Bound states of a network with nine attractive vertices and one lead

The wires are BC, BE, CH, FG, FI of length 1; AB, AD, AE, CD, DF, GH, GI of length 2. A half-infinite lead starts at E. A continuous ψ has the energy ∫ψ′² + Σαψ(vertex)², with α = −2 at C, F, H and I; α = −1 at A, B, D, E and G. Count the levels λ = −κ² below the continuum, and bound them.

Bounds on λ and κ are rounded outwards (lower ones down, upper ones up), and for the supersolution κ coth κℓ is rounded down and κ/sinh κℓ up. Percentages and factors come from the printed bounds, and are rounded up.

For given vertex values, named after the vertices, the least energy is approached with ψ linear on the wires and nearly constant on the leads:

A²/2 + 3B²/2 + C²/2 + D²/2 + E²/2 + F²/2 + G² − H²/2 − I²/2 − AB − AD − AE − 2BC − 2BE − CD − 2CH − DF − 2FG − 2FI − GH − GI
= (1/2)(E − A − 2B)² − (1/2)(B + 3A + 2C)² + (9/2)(A + 2C/3 − D/9)² + (1/2)(C − D/3 − 2H)² + (7/18)(D − 9F/7 − 6H/7)² − (39/14)(H + 2F/13 + 7G/39)² − (1/13)(F + 12G + 13I)² + (73/6)(G + 69I/73)² + (119/73)I².

With three negative squares, there are exactly three negative levels.

Cutting every wire at its midpoint lowers all levels, and forcing ψ = 0 at a vertex's neighbours raises the lowest. Either way, each attractive vertex is left at the centre of a star, whose κ solves one equation.

vertex | cut star | pinned star
A, D | κ[3 tanh(κ)] = 1, κ ≤ 0.612 | unbound: Σ1/ℓ = 3/2 ≥ 1
B | κ[2 tanh(κ/2) + tanh(κ)] = 1, κ ≤ 0.745 | unbound: Σ1/ℓ = 5/2 ≥ 1
C, F | κ[2 tanh(κ/2) + tanh(κ)] = 2, κ ≤ 1.107 | unbound: Σ1/ℓ = 5/2 ≥ 2
E | κ[1 + tanh(κ/2) + tanh(κ)] = 1, κ ≤ 0.562 | unbound: Σ1/ℓ = 3/2 ≥ 1
G | κ[tanh(κ/2) + 2 tanh(κ)] = 1, κ ≤ 0.67 | unbound: Σ1/ℓ = 2 ≥ 1
H, I | κ[tanh(κ/2) + tanh(κ)] = 2, κ ≤ 1.362 | κ[coth(κ) + coth(2κ)] = 2, κ ≥ 0.742

So −1.86 ≤ λ₁ ≤ −0.550.

For given vertex values, the least energy plus κ²∫ψ² is a quadratic form. Its matrix Q has the diagonal α + κ×(leads) + Σκ coth κℓ and the off-diagonals −κ/sinh κℓ. At κ = 1.13, (κ coth κℓ, κ/sinh κℓ) is (1.393, 0.816) for ℓ = 1; (1.154, 0.239) for ℓ = 2. Rounded down and applied to (2, 6, 18, 6, 3, 32, 18, 35, 56), Q gives

A: 2.462×2 − 0.239×(6 + 6 + 3) = 1.339
B: 2.940×6 − 0.239×2 − 0.816×(18 + 3) = 0.026
C: 1.940×18 − 0.816×(6 + 35) − 0.239×6 = 0.03
D: 2.462×6 − 0.239×(2 + 18 + 32) = 2.344
E: 2.677×3 − 0.239×2 − 0.816×6 = 2.657
F: 1.940×32 − 0.239×6 − 0.816×(18 + 56) = 0.262
G: 2.701×18 − 0.816×32 − 0.239×(35 + 56) = 0.757
H: 0.547×35 − 0.816×18 − 0.239×18 = 0.155
I: 0.547×56 − 0.816×32 − 0.239×18 = 0.218

Such a positive vector with no negative row (a supersolution) makes Q positive semidefinite, so λ₁ ≥ −1.2769. In general Q has one negative pivot for each level below −κ². Take the pivots from A to I.

At κ = 1.125 they are 2.45, 2.91, 1.70, 2.39, 2.36, 1.91, 2.34, 0.111, 0.0019, and at 1.124 the negative one is I's −0.0024, so −1.2657 ≤ λ₁ ≤ −1.2633.
At κ = 1.065 they are 2.29, 2.77, 1.55, 2.21, 2.17, 1.77, 2.15, −0.052, 0.0086, and at 1.064 the negative ones are H's −0.055 and I's −0.00099, so −1.1343 ≤ λ₂ ≤ −1.1320.
At κ = 0.527 they are 1.02, 1.68, 0.312, −0.022, 80.7, 0.762, 0.239, 0.0012, −57.5, and at 0.526 the negative ones are D's −0.033, H's −0.010 and I's −6.2, so −0.2778 ≤ λ₃ ≤ −0.2766.

Against those upper bounds, κ² of the deepest cut stars overstates the binding energies by at most 47%, 64% and a factor of 4.5, and the supersolution, with κ set just above the numerical ground state's, overstates the first by at most 1.1%.

With R the inverse of the zero-energy form's matrix, changing one α by −1/Rᵥᵥ makes that form singular, and a level passes through zero.

vertex | α | Rᵥᵥ | the count becomes
A | −1 | 54/119 | 4 for α < −173/54 ≈ −3.20
B | −1 | 40/119 | 4 for α < −159/40 ≈ −3.98
C | −2 | 62/119 | 4 for α < −243/62 ≈ −3.92
D | −1 | 360/119 | 4 for α < −479/360 ≈ −1.33
E | −1 | 108/119 | 4 for α < −227/108 ≈ −2.10
F | −2 | 62/119 | 4 for α < −243/62 ≈ −3.92
G | −1 | 75/119 | 4 for α < −194/75 ≈ −2.59
H | −2 | −39/119 | 2 for α ≥ 41/39 ≈ 1.05
I | −2 | 73/119 | 4 for α < −265/73 ≈ −3.63